Six neutrons in the 0i13/2 shell with pairing and a quadrupole force: bounds on the ground state

Six neutrons occupy one j = 13/2 orbit, a finite basis of 14 states, as in the simplest model of ¹⁸⁸Pb on a ¹⁸²Pb core. In MeV,
H = −3 n₀ − 0.82 n₂ − 0.44 n₄ + 0.02 n₆ + 0.41 n₈ + 0.48 n₁₀ − 0.05 n₁₂,
where n_J counts the pairs of angular momentum J = 0, 2, …, 12. The pair energies are those of a quadrupole–quadrupole attraction, rounded, with a further 2 MeV of attraction for J = 0. Bound E, the lowest of the 151 levels with any total spin I.

Bounds are rounded outwards (lower ones down, upper ones up), and the certificate's collected terms down. Gaps and percentages come from the printed numbers.

⟨H⟩ depends only on the mean n_J ≥ 0, so minimizing it under any conditions that every state obeys bounds E from below. There are 6·5/2 = 15 pairs, so E ≥ 15·(−3) = −45. That minimum has n₀ = 15.

The square of the rank-k multipole operator (k = 1, …, 13) can't be negative. Recoupled into pairs, it is G_k = 6 + 2 Σ R_k(J) n_J ≥ 0, with R_k(J) = −14{13/2 13/2 J; 13/2 13/2 k} (a 6j symbol). With v particles unpaired (the seniority), the quasi-spin Casimir gives n₀ = (6 − v)(10 − v)/28. The levels divide into 1 with v = 0, 6 with v = 2, 48 with v = 4 and 96 with v = 6, so n₀ ≤ 15/7.

Of these 14 inequalities the minimum violates eight. Each step imposes the violated one that raises the bound most. Only the closest runners-up are named, and bounds come from the unrounded minima.
1. G₁₃ ≈ 6 − 2 n₀ − 1.3 n₂ − 0.4673 n₄ − 0.0885 n₆ − 0.008 n₈ − 0.0003 n₁₀ − 3×10⁻⁶ n₁₂ is −24 there. Imposing G₁₃ ≥ 0 gives E ≥ −9.60, at n₀ ≈ 3.00 and n₁₂ ≈ 12.00. In its place, n₀ ≤ 15/7 would give −16.98, G₃ (which was −24) would give −19.33 and G₁ (which was −24) would give −22.88.
2. G₅ = 6 − (184756 n₀ + 39083 n₂ − 81415 n₄ − 2886 n₆ + 64614 n₈ − 60159 n₁₀ + 73931 n₁₂)/92378 is −9.60 there. Imposing G₅ ≥ 0 gives E ≥ −8.14, at n₀ ≈ 1.86, n₄ ≈ 4.89 and n₁₂ ≈ 8.25. In its place, n₀ ≤ 15/7 would give −8.51, G₃ (which was −8.5) would give −8.53 and G₇ (which was −2.7) would give −8.70.
3. G₃ = 6 − (48620 n₀ + 31603 n₂ + 2105 n₄ − 19994 n₆ − 16654 n₈ + 10725 n₁₀ + 17303 n₁₂)/24310 is −4.0 there. Imposing G₃ ≥ 0 gives E ≥ −7.92, at n₀ ≈ 2.065, n₄ ≈ 3.355, n₆ ≈ 3.415 and n₁₂ ≈ 6.165. In its place, G₄ (which was −1.1) would give −7.95.
4. G₇ = 6 − (1385670 n₀ − 330429 n₂ − 177745 n₄ + 409149 n₆ − 465201 n₈ + 488675 n₁₀ + 155727 n₁₂)/692835 is −0.67 there. Imposing G₇ ≥ 0 gives E ≥ −7.80, at n₀ ≈ 1.934, n₄ ≈ 3.986, n₆ ≈ 3.047 and n₁₂ ≈ 6.033. In its place, G₄ (which was −0.34) would give −7.85.
5. G₁ = 6 − (390 n₀ + 366 n₂ + 310 n₄ + 222 n₆ + 102 n₈ − 50 n₁₀ − 234 n₁₂)/195 is −0.43 there. Imposing G₁ ≥ 0 gives E ≥ −7.76, at n₀ ≈ 2.039, n₄ ≈ 3.544, n₆ ≈ 2.947, n₈ ≈ 0.4053 and n₁₂ ≈ 6.065. In its place, G₄ (which was −0.56) would give −7.77.
Now all 14 hold, and G₁₃ is no longer tight. For a certificate, subtract the conditions with rounded multipliers, collect terms, and give all 15 pairs the lowest coefficient:
H ≥ H − 0.1625 G₅ − 0.6874 G₃ − 0.2646 G₇ − 0.4374 G₁
≥ −9.3114 + 0.1038 n₀ + 0.8371 n₂ + 0.1037 n₄ + 0.1037 n₆ + 0.1038 n₈ + 0.7519 n₁₀ + 0.1039 n₁₂
≥ −9.3114 + 15·0.1037 ≥ −7.76.
Leaving out one group at a time, the linear program falls to −16.47 without the odd-rank G_k, and can spare seniority or the even-rank G_k.

Trial states in this sector bound E from above. The one of seniority 0, with n_J ≈ 2.14, 0.71, 1.29, 1.86, 2.43, 3.00, 3.57, gives E ≤ −5.28. The best vector in 151 determinants (10 ms), with n_J ≈ 2.03, 0.51, 2.01, 2.03, 1.97, 2.30, 4.14, gives E ≤ −5.650. The best vector's excess of 2.110 MeV over −7.76 comes from the certificate's terms (multiplier times value in the unrounded state), led by 0.6482·2.30 for n₁₀ (71%), 0.7334·0.510 for n₂ (18%), 0.6874·0.160 for G₃ (5%), 0.2646·0.262 for G₇ (3%) and 0.1625·0.355 for G₅ (3%).

For O of the form a†a†a† (T1) or a†a†a (T2), the three-body terms of O†O + OO† ≥ 0 cancel, which leaves 34 matrix conditions on the n_J, of size ≤ 7. Step 5 violates 23, above all T2 at rank 7/2. That one implies 5 n₀ + 58 n₂ + 35 n₄ + n₆ + 29 n₈ + 122 n₁₀ − 81 n₁₂ ≥ 0, where step 5 has −342, and this cut alone gives −6.40. With all 34, a minimum (uncertified) has n_J ≈ 2.01, 0.49, 2.13, 2.05, 1.89, 2.21, 4.23.
conditions | E ≥ | gap | time
sum rules | −45.00 | 608% | <1 ms
linear program | −7.76 | 33% | 2 ms
+ T1 | −6.39 | 11% | 20 ms
+ T2 | −5.705 | 0.85% | 70 ms
Gaps to the upper bound are shares of the 6.474 MeV of binding below 0.824, the mean energy of all states. So −5.705 ≤ E ≤ −5.650 MeV, with the lower bound from the T2 row, whose own certificate isn't printed.

Adding ⟨H⟩ ≤ −5.65 and extremizing each n_J encloses its mean in the true lowest state.
J | linear program | + T1, T2
0 | 0.96 to 2.15 | 1.90 to 2.09
2 | 0.00 to 2.17 | 0.43 to 0.56
4 | 1.02 to 5.16 | 1.81 to 2.45
6 | 0.51 to 4.82 | 1.99 to 2.11
8 | 0.00 to 2.70 | 1.73 to 2.08
10 | 0.00 to 2.59 | 1.99 to 2.46
12 | 3.91 to 6.74 | 4.02 to 4.40
An average state has n₀ = 15/91, so the lowest one has at least 11.5 times as many J = 0 pairs.